He⁺ in a spherical cavity with a screening cloud and a Neumann wall: local-energy bounds

In atomic units, H = −½∇² − 2/r + 0.375 − (1/512)r² acts in the 3D continuum region r < 8, with ∂ψ/∂r = 0 at r = 8. The terms after the first two are the potential of a uniform cloud of charge −2 that fills the ball. Bound E, the lowest level with ℓ = 3, from both sides. Levels are counted within that sector.

Bounds are rounded outwards (lower ones down, upper ones up). Gaps come from the printed numbers.

Put r = 8x and write the radial function as r³ f(x). On 0 < x < 1,
  Hf = [−x f″ − 8f′ − (32 − 48x + 16x³)f]/(128x).
The boundary condition is f′(1) = −3f(1). If f > 0 inside, E lies between the extremes of the local energy e = Hf/f (Barta). For e to stay finite, f needs f′(0) = −4f(0) (the cusp).

For f = a₀ + a₁x + a₂x² that means 4a₀ + a₁ = 0 and 3a₀ + 4a₁ + 5a₂ = 0, so f = 5 − 20x + 13x². It has a zero between 0 and 1/2, since f(1/2) = −7/4, and gives no bound.

Degree 7 allows:
  f = 24 − 96x + 210x² − 310x³ + 319x⁴ − 219x⁵ + 89x⁶ − 16x⁷,
  f′ = −96 + 420x − 930x² + 1276x³ − 1095x⁴ + 534x⁵ − 112x⁶,
  f″ = 420 − 1860x + 3828x² − 4380x³ + 2670x⁴ − 672x⁵,
  128x·Hf = 444x − 2028x² + 5580x³ − 10412x⁴ + 12018x⁵ − 6832x⁶ − 320x⁷ + 2736x⁸ − 1424x⁹ + 256x¹⁰,
  e = (222 − 1014x + 2790x² − 5206x³ + 6009x⁴ − 3416x⁵ − 160x⁶ + 1368x⁷ − 712x⁸ + 128x⁹)/(1536 − 6144x + 13440x² − 19840x³ + 20416x⁴ − 14016x⁵ + 5696x⁶ − 1024x⁷).
Expand both polynomials in x^j(1 − x)^(9 − j):
j | numerator | denominator | ratio
0 | 222 | 1536 | 0.1445
1 | 984 | 7680 | 0.1281
2 | 2670 | 19584 | 0.1363
3 | 4580 | 31232 | 0.1466
4 | 4551 | 33088 | 0.1375
5 | 3181 | 24320 | 0.1308
6 | 1660 | 12352 | 0.1344
7 | 582 | 4032 | 0.1443
8 | 105 | 768 | 0.1367
9 | 9 | 64 | 0.1406
The denominators are positive, so f has no other zero and e is a weighted mean of the ratios. Rows 1 and 3, rounded outwards, prove 0.1281 ≤ E ≤ 0.1467. Subdivision sharpens that to 0.1366 ≤ E ≤ 0.1446, with e least near x = 0.22.

Degree 8 does better:
  f = 24 − 96x + 211x² − 320x³ + 357x⁴ − 292x⁵ + 165x⁶ − 57x⁷ + 9x⁸,
  f′ = −96 + 422x − 960x² + 1428x³ − 1460x⁴ + 990x⁵ − 399x⁶ + 72x⁷,
  f″ = 422 − 1920x + 4284x² − 5840x³ + 4950x⁴ − 2394x⁵ + 504x⁶,
  128x·Hf = 426x − 1760x² + 4276x³ − 7728x⁴ + 10234x⁵ − 8590x⁶ + 2952x⁷ + 1648x⁸ − 2208x⁹ + 912x¹⁰ − 144x¹¹,
  e = (213 − 880x + 2138x² − 3864x³ + 5117x⁴ − 4295x⁵ + 1476x⁶ + 824x⁷ − 1104x⁸ + 456x⁹ − 72x¹⁰)/(1536 − 6144x + 13504x² − 20480x³ + 22848x⁴ − 18688x⁵ + 10560x⁶ − 3648x⁷ + 576x⁸).
Expand both polynomials in x^j(1 − x)^(10 − j):
j | numerator | denominator | ratio
0 | 213 | 1536 | 0.13867
1 | 1250 | 9216 | 0.13563
2 | 3803 | 27328 | 0.13916
3 | 7120 | 50688 | 0.14047
4 | 8743 | 64064 | 0.13647
5 | 7787 | 57472 | 0.13549
6 | 5026 | 36736 | 0.13681
7 | 2246 | 16320 | 0.13762
8 | 654 | 4800 | 0.13625
9 | 117 | 832 | 0.14063
10 | 9 | 64 | 0.14063
Rows 5 and 9 prove 0.13549 ≤ E ≤ 0.14063. Subdivision sharpens that to 0.13697 ≤ E ≤ 0.14063, with e least near x = 0.64.

The next level in the sector is Δ ≈ 0.318 higher. Polynomials fitted to flatten e about a numerical solution's energy, checked exactly, give:
degree | lower | upper | gap/Δ | seconds
4 | −0.04 | 0.30 | 1.1 | 0.007
6 | 0.131 | 0.147 | 0.050 | 0.01
8 | 0.13850 | 0.13883 | 0.0010 | 0.01
10 | 0.1386670 | 0.1386686 | 5.0e-6 | 0.02
13 | 0.138667817 | 0.138667832 | 4.7e-8 | 0.03

At E ≈ 0.1387 the eigenfunction's series begins 1 − 4x + 8.79x² − 13.4x³ + 15.4x⁴ − 13.9x⁵, and f/24 begins 1 − 4x + 8.79x² − 13.3x³ + 14.9x⁴ − 12.2x⁵. The printed f of degree 8 has ⟨r⟩ ≈ 6.650, against 6.644 for the eigenfunction (both uncertified). Its bounds are 0.012 Δ apart, while its mean energy is only 1.0e-5 Δ above E (from unrounded values).

The sector's lowest level of H + g/r is concave in g, with slope ⟨1/r⟩. Local-energy bounds put it above 0.154201 at g = 0.1, above 0.123063 at g = −0.1 and below 0.138668 at g = 0. The two chords give 0.15533 ≤ ⟨1/r⟩ ≤ 0.15605.